Positive operators on two qubits: is AB + BA ≥ 0?

X, Y, Z are Pauli matrices, and a string is a product of them. Show that A and B are nonnegative, and decide whether AB + BA ≥ 0, as it would be for numbers.
  (a) A = 4 − X₁X₂ + Z₁X₂ + 2Y₁Y₂; B = 4 + Z₁ − 2Z₁X₂ + Z₂
  (b) A = 6 + 4X₁X₂ + 3Z₁X₂ + Y₁Y₂; B = 5 − Z₁ + 3Z₁X₂ − Z₂
  (c) A = 4 + 2X₁X₂ − 2Z₁X₂ − Y₁Y₂; B = 6 − Z₁ − 3Z₁X₂ + 4Z₂
  (d) A = 5 + 3X₁X₂ + Z₁X₂ + Y₁Y₂; B = 7 − Z₁ + 3Z₁X₂ − 4Z₂

Bounds are rounded outwards (lower ones down, upper ones up).

(a) A sum Σ aP of mutually anticommuting strings squares to Σ a², so it is at least −√(Σ a²). Splitting the terms into such groups,
  −X₁X₂ + Z₁X₂ ≥ −√(1 + 1) = −√2
  2Y₁Y₂ ≥ −2
and A ≥ 2 − √2 ≥ 0.58. Likewise
  −2Z₁X₂ + Z₂ ≥ −√(4 + 1) = −√5
  Z₁ ≥ −1
and B ≥ 3 − √5 ≥ 0.76. If A and B commuted, that would settle it. But AB − BA = 6iY₁X₂ − 4iY₁ + 6iX₁Y₂ − 2iZ₁Y₂.

Anticommuting pairs drop out of the symmetric product: AB + BA = 28 − 8X₁X₂ + 2X₂ − 8Z₁X₂ − 8X₁Z₂ + 16Y₁Y₂ + 8Z₁ + 8Z₂. The question is whether M = AB + BA = 28 + 2H is nonnegative, where H = −4X₁X₂ + X₂ − 4Z₁X₂ − 4X₁Z₂ + 8Y₁Y₂ + 4Z₁ + 4Z₂.

Take the state (unnormalized, with Z = 1 on ↑):
  3|↑↑⟩ − |↑↓⟩ − |↓↑⟩ + 6|↓↓⟩ on sites 1 and 2, with ⟨Z₁⟩ = ⟨Z₂⟩ = −27/47, ⟨X₂⟩ = −18/47, ⟨X₁X₂⟩ = 38/47, ⟨X₁Z₂⟩ = ⟨Z₁X₂⟩ = 6/47, ⟨Y₁Y₂⟩ = −34/47
This gives ⟨H⟩ = −4·(38/47) − 18/47 − 4·(6/47) − 4·(6/47) + 8·(−34/47) + 4·(−27/47) + 4·(−27/47) = −706/47 ≤ −15.0212. Then ⟨M⟩ = 28 + 2·(−706/47) = −96/47 ≤ −2.0425, so the inequality is false. M's least eigenvalue (uncertified) is about −2.111.

(b) Grouping the terms,
  4X₁X₂ + 3Z₁X₂ ≥ −√(16 + 9) = −5
  Y₁Y₂ ≥ −1
and A ≥ 0. Likewise
  3Z₁X₂ − Z₂ ≥ −√(9 + 1) = −√10
  −Z₁ ≥ −1
and B ≥ 4 − √10 ≥ 0.83. But AB − BA = 6iY₁X₂ − 24iY₁ + 6iX₁Y₂ + 6iZ₁Y₂.

Now AB + BA = 78 + 40X₁X₂ − 6X₂ + 66Z₁X₂ + 6X₁Z₂ + 10Y₁Y₂ − 12Z₁ − 12Z₂. The question is whether M = AB + BA = 78 + 2H is nonnegative, where H = 20X₁X₂ − 3X₂ + 33Z₁X₂ + 3X₁Z₂ + 5Y₁Y₂ − 6Z₁ − 6Z₂.

Take the state:
  5|↑↑⟩ − 6|↑↓⟩ + 4|↓↑⟩ + |↓↓⟩ on sites 1 and 2, with ⟨Z₁⟩ = 22/39, ⟨X₂⟩ = −2/3, ⟨Z₂⟩ = 2/39, ⟨X₁X₂⟩ = −19/39, ⟨X₁Z₂⟩ = 2/3, ⟨Y₁Y₂⟩ = −29/39, ⟨Z₁X₂⟩ = −34/39
This gives ⟨H⟩ = 20·(−19/39) − 3·(−2/3) + 33·(−34/39) + 3·(2/3) + 5·(−29/39) − 6·(22/39) − 6·(2/39) = −545/13 ≤ −41.9230. Then ⟨M⟩ = 78 + 2·(−545/13) = −76/13 ≤ −5.8461, so the inequality is false. M's least eigenvalue is about −5.869.

(c) Grouping the terms,
  2X₁X₂ − 2Z₁X₂ ≥ −√(4 + 4) = −2√2
  −Y₁Y₂ ≥ −1
and A ≥ 3 − 2√2 ≥ 0.17. Likewise
  −3Z₁X₂ + 4Z₂ ≥ −√(9 + 16) = −5
  −Z₁ ≥ −1
and B ≥ 0. But AB − BA = −4iY₁X₂ + 12iY₁ − 14iX₁Y₂ + 16iZ₁Y₂.

Now AB + BA = 60 + 24X₁X₂ + 4X₂ − 48Z₁X₂ + 6X₁Z₂ − 12Y₁Y₂ − 8Z₁ + 32Z₂. The question is whether M = AB + BA = 60 + 2H is nonnegative, where H = 12X₁X₂ + 2X₂ − 24Z₁X₂ + 3X₁Z₂ − 6Y₁Y₂ − 4Z₁ + 16Z₂.

Take the state:
  3|↑↑⟩ + 4|↑↓⟩ + |↓↑⟩ − 3|↓↓⟩ on sites 1 and 2, with ⟨Z₁⟩ = 3/7, ⟨X₂⟩ = 18/35, ⟨Z₂⟩ = −3/7, ⟨X₁X₂⟩ = −2/7, ⟨X₁Z₂⟩ = ⟨Z₁X₂⟩ = 6/7, ⟨Y₁Y₂⟩ = 26/35
This gives ⟨H⟩ = 12·(−2/7) + 2·(18/35) − 24·(6/7) + 3·(6/7) − 6·(26/35) − 4·(3/7) + 16·(−3/7) = −234/7 ≤ −33.4285. Then ⟨M⟩ = 60 + 2·(−234/7) = −48/7 ≤ −6.8571, so the inequality is false. M's least eigenvalue is about −6.952.

(d) Grouping the terms,
  3X₁X₂ + Z₁X₂ ≥ −√(9 + 1) = −√10
  Y₁Y₂ ≥ −1
and A ≥ 4 − √10 ≥ 0.83. Likewise
  3Z₁X₂ − 4Z₂ ≥ −√(9 + 16) = −5
  −Z₁ ≥ −1
and B ≥ 1. But AB − BA = −2iY₁X₂ − 18iY₁ + 22iX₁Y₂ + 8iZ₁Y₂.

Now AB + BA = 76 + 42X₁X₂ − 2X₂ + 44Z₁X₂ + 6X₁Z₂ + 14Y₁Y₂ − 10Z₁ − 40Z₂. The question is whether M = AB + BA = 76 + 2H is nonnegative, where H = 21X₁X₂ − X₂ + 22Z₁X₂ + 3X₁Z₂ + 7Y₁Y₂ − 5Z₁ − 20Z₂.

Take the state:
  7|↑↑⟩ − 6|↑↓⟩ + 7|↓↑⟩ + |↓↓⟩ on sites 1 and 2, with ⟨Z₁⟩ = 7/27, ⟨X₂⟩ = ⟨X₁X₂⟩ = −14/27, ⟨Z₂⟩ = 61/135, ⟨X₁Z₂⟩ = 22/27, ⟨Y₁Y₂⟩ = ⟨Z₁X₂⟩ = −98/135
This gives ⟨H⟩ = 21·(−14/27) + 14/27 + 22·(−98/135) + 3·(22/27) + 7·(−98/135) − 5·(7/27) − 20·(61/135) = −1769/45 ≤ −39.3111. Then ⟨M⟩ = 76 + 2·(−1769/45) = −118/45 ≤ −2.6222, so the inequality is false. M's least eigenvalue is about −2.768.